Weighted clusters for the spin-1 bilinear-biquadratic model on the diamond-decorated face-centred cubic lattice, J = (1, 1), b = −2

Spins 1 sit on the infinite face-centred cubic lattice with every bond replaced by a bonded pair of sites, each joined to both its ends. Its 3D cell has 13 sites (A, B1 to B12), and B1(0,−1,0) is B1 shifted by (0,−1,0) cells. Each cell's 30 bonds form two symmetry classes:
class 1, J₁ = 1: A–B1, A–B1(0,−1,0), A–B2, A–B2(0,1,1), A–B3, A–B3(1,0,1), A–B4, A–B4(1,−1,0), A–B5, A–B5(0,0,−1), A–B6, A–B6(1,−1,0), A–B7, A–B7(−1,0,0), A–B8, A–B8(0,1,1), A–B9, A–B9(−1,0,0), A–B10, A–B10(0,0,−1), A–B11, A–B11(1,0,1), A–B12, A–B12(0,−1,0) (making a connected net)
class 2, J₂ = 1: B1–B12, B2–B8, B3–B11, B4–B6, B5–B10, B7–B9 (making dimers)
H = Σ J [Sᵢ·Sⱼ + b (Sᵢ·Sⱼ)²] counts each bond once, with b = −2 and ħ = 1. Bound the ground-state energy per site, e.

Bounds are rounded outwards (lower ones down, upper ones up). Gaps and percentages come from the printed numbers.

Let c₁, c₂ be the means of ⟨S·S⟩ over each class and q₁, q₂ those of ⟨(S·S)²⟩ over each class. Then e = (24/13)c₁ + (6/13)c₂ − (48/13)q₁ − (12/13)q₂. One bond has S·S = −2, −1, 1 at total spin 0, 1, 2, with levels −10, −3, −1. Term by term, e ≥ −(30/13) × 10 > −23.0770.

Any state bounds e from above. These repeat a unit along the given cell vectors, perhaps with commuting or disjoint gates on top, so that interval arithmetic can evaluate them on the infinite lattice.
optimized unit | repeated by | e ≤
13 unentangled spins | (1,0,0) (0,1,0) (0,0,1) | −9.6923
two 9-site and four 2-site clusters | (1,0,0) (1,−1,1) (0,1,1) | −10.5291
one 10-site, one 2-site and one 1-site cluster joined by one 3-site and one 2-site gate | (1,0,0) (0,1,0) (0,0,1) | −10.6119

For Anderson's cluster bound, spread one cell's total couplings, 24 for c₁, 6 for c₂, −48 for q₁ and −12 for q₂, over the matching terms in a cluster, to make an operator W. Averaged over its symmetry copies, ⟨W⟩ = 13e in the ground state, so e ≥ λ/13 for its lowest eigenvalue λ. The weights can be tuned, and other terms added with weights that cancel over equivalent places, since neither changes that average. These are six of 33 clusters tried with tuned weights, each the best trade-off of bound and simplicity in its size range, except V, picked as a weaker contrast:
I, A with three of its 24 neighbours: A, B1(0,−1,0), B12(0,−1,0), B1
II, a triangle with two of its 23 neighbours: A, B1, B12, B1(0,−1,0), B12(0,−1,0)
III, a triangle with four of its 23 neighbours: A, B1, B12, B3, B11, B3(1,0,1), B11(1,0,1)
IV, A with seven of its 24 neighbours: A, B1(0,−1,0), B12(0,−1,0), B1, B3, B3(1,0,1), B11, B11(1,0,1)
V, a class-2 bond with its two neighbours and four further sites: B1, B12, A, A(0,1,0), B1(0,1,0), B1(0,−1,0), B12(0,1,0), B12(0,−1,0)
VI, a triangle with six of its 23 neighbours: A, B1, B12, B1(0,−1,0), B12(0,−1,0), B3, B11, B3(1,0,1), B11(1,0,1)

The table has certified lower bounds on e, with the number of free weights in brackets. The gap is from a row's best bound to the best trial state's energy, relative to 4.4581, that state's depth below the infinite-temperature energy −80/13.
cluster | sites | bonds by class | equal weights | tuned weights | added pair terms | added four-site terms | gap | seconds
I | 4 | 3+1 | −14.6974 | −13.8462 (4) | none free | none free | 73% | <0.1
II | 5 | 4+2 | −12.9034 | none free | none free | none free | 51% | <0.1
III | 7 | 6+3 | −12.2465 | −12.2465 (4) | none free | −12.2465 (7) | 37% | 0.1
IV | 8 | 7+3 | −12.3844 | −12.1379 (10) | −11.9453 (24) | −11.9381 (99) | 30% | 23
V | 8 | 8+3 | −13.0789 | −12.7160 (4) | none free | −12.7145 (7) | 47% | 0.7
VI | 9 | 8+4 | −11.8791 | none free | none free | not run | 28% | 0.2
The 7 sites of III beat the 8 of V by 0.468.

Number the sites of VI from 1 to 9. Equal weights put 3 for c₁ on 1–2, 1–3, 1–4, 1–5, 1–6, 1–7, 1–8, 1–9; 1.5 for c₂ on 2–3, 4–5, 6–7, 8–9; −6 for q₁ on 1–2, 1–3, 1–4, 1–5, 1–6, 1–7, 1–8, 1–9; −3 for q₂ on 2–3, 4–5, 6–7, 8–9. For total Sᶻ = 0, 1, 2, 3, 4, W's lowest levels are −154.4283, −154.4283, −148.4048, −148.4048, −143.2956, and no other sector goes below the least of them. Interval Cholesky factorization proves W ≥ −154.4283, so e ≥ −11.8791.

So −11.8791 ≤ e ≤ −10.6119, which is 0.9196 to 2.1868 below the unentangled state's −9.6923.
uncertified mean | optimum of cluster VI | best trial state | difference × coefficient in e
c₁ | −0.2751 | −0.0659 | 0.3862
c₂ | −1.2437 | −1.4193 | −0.0810
q₁ | 2.1133 | 1.8089 | 1.1239
q₂ | 3.2437 | 3.4193 | −0.1621
The last column adds up to 1.2670, which differs from cluster VI's gap of 1.2672 owing to rounding.

Retuning cluster IV, without added terms, at other values of b gives these bounds, beside its uncertified means:
b | e ≥ | c₁ | c₂ | q₁ | q₂
−3.5 | −20.4014 | −0.30 | −1.21 | 2.18 | 3.21
−3 | −17.6457 | −0.30 | −1.21 | 2.18 | 3.21
−2.5 | −14.8910 | −0.30 | −1.22 | 2.18 | 3.22
−1.5 | −9.3877 | −0.31 | −1.25 | 2.16 | 3.25
−1 | −6.6435 | −0.31 | −1.27 | 2.15 | 3.27
0 | −1.6860 | −0.86 | −0.23 | 1.80 | 1.00
Used as a trial state at another b, the original ground state has energy e + ((24/13)q₁ + (6/13)q₂)(b + 2), which can't be below that row's bound. Since e ≤ −10.6119, b = 0 gives (24/13)q₁ + (6/13)q₂ ≥ (−1.6860 + 10.6119)/2 ≥ 4.462 and b = −3.5 gives (24/13)q₁ + (6/13)q₂ ≤ (−20.4014 + 10.6119)/(−1.5) ≤ 6.527.